Diffusion coefficient of a lattice gas whose particles have two internal states

Each site of an infinite chain is empty (0) or holds one particle, in state X or Y. Strings of adjacent sites change at these rates:
X0 ⇌ 0X: 2 both ways
Y0 ⇌ 0Y: 1 both ways
X ⇌ Y: 1 both ways
In equilibrium the sites are independent, and 0, X, Y have probabilities 1/3, 1/3, 1/3. Particles are conserved, so there is no gap: if nothing else is conserved, hydrodynamics predicts that a wave of small wave number k relaxes at the rate Dk². Bound the Green–Kubo coefficient D.

Bounds are rounded outwards (lower ones down, upper ones up). Percentages come from the printed bounds, and the one after “at least” is rounded down.

The density is 2/3, and the particle number's variance per site is χ = 2/9. By the Varadhan–Spohn formula, Dχ is the infimum of ΣPc(d + δG)². The sum is over the forward moves, of probability P, rate c and particle displacement d, and δG is the change in any weighted count G of local patterns. G = 0 gives Dχ ≤ (1/9)(2) + (1/9) = 1/3, so D ≤ 3/2.

Upper bounds. Let N count a pattern, with * for any site. Scaling one count optimally removes b²/A, where b = ΣPc·d·δG and A = ΣPc·δG². For G = N(XY) − N(YX), the flux Pc splits by (d, δG), apart from (0, 0), as (0, −1): 2/27, (0, 1): 2/27, (1, −2): 1/81, (1, −1): 4/81, (1, 0): 4/27, (1, 1): 8/81, (1, 2): 2/81. The distinct gains from a pattern of up to 3 sites that contains no 0, alone or less its mirror image:
G | b | A | D ≤
N(XY) | 1/27 | 7/27 | 1.477
N(XXY) | 1/81 | 28/243 | 1.495
N(XY) − N(YX) | 2/27 | 4/9 | 1.445
N(XXY) − N(YXX) | 2/81 | 14/81 | 1.485
Together, N(XY) − N(YX) and N(X*Y) − N(Y*X) have A = [[12,−4], [−4,12]]/27 and b = (2/27, 0). The weights −A⁻¹b = (−3/16, −1/16) remove b·A⁻¹b, and give D ≤ 1.438.

Lower bounds. Take other reversible rates a, of either sign, on the same moves, such that forward minus backward rates in a window equal h(window less its last site) − h(window less its first). Then ΣPa·δG = 0 for every G, and Cauchy–Schwarz gives Dχ ≥ (ΣPad)²/Σ(Pa²/c).
With each rule padded to 2 sites (an odd extra site goes on the right), take a = 1 for X0→0X, 1 for Y0→0Y, and otherwise 0. Then h = [X] + [Y], where brackets test a pattern. So Dχ ≥ (2/9)²/(1/6), and D ≥ 4/3.
With each rule padded to 3 sites (an odd extra site goes on the right), take a = 7 for X00→0X0, 7 for X0X→0XX, 7 for X0Y→0XY, 5 for Y00→0Y0, 5 for Y0X→0YX, 5 for Y0Y→0YY, 1 for 0XX→0YX, 1 for 0XY→0YY, −1 for XX0→XY0, −1 for YX0→YY0, and otherwise 0. Then h = 7[X*] − [XX] − [XY] + 5[Y*] + [YX] + [YY]. So Dχ ≥ (4/3)²/(305/54), and D ≥ 432/305.

Optimizing over all patterns, or all such rates, within a window:
sites | independent choices of a | D ≥ | D ≤ | seconds
2 | 1 | 1.333 | 1.445 | <0.01
3 | 3 | 1.4166 | 1.4369 | 0.01
4 | 10 | 1.423 | 1.4357 | 0.07
5 | 28 | 1.4326 | 1.4355 | 0.8
6 | 87 | 1.4338 | – | 0.8

So 1.4338 ≤ D ≤ 1.4355, a width of 0.12% of the upper bound. The uncorrelated estimate G = 0 is too high by at least 4.4%. With the same rates at other densities (a on 5 sites, G on 4):
density | bound from G = 0 | D ≥ | D ≤
2/11 | 1.500 | 1.475 | 1.478
2/5 | 1.500 | 1.452 | 1.457
6/7 | 1.500 | 1.421 | 1.424
18/19 | 1.500 | 1.416 | 1.420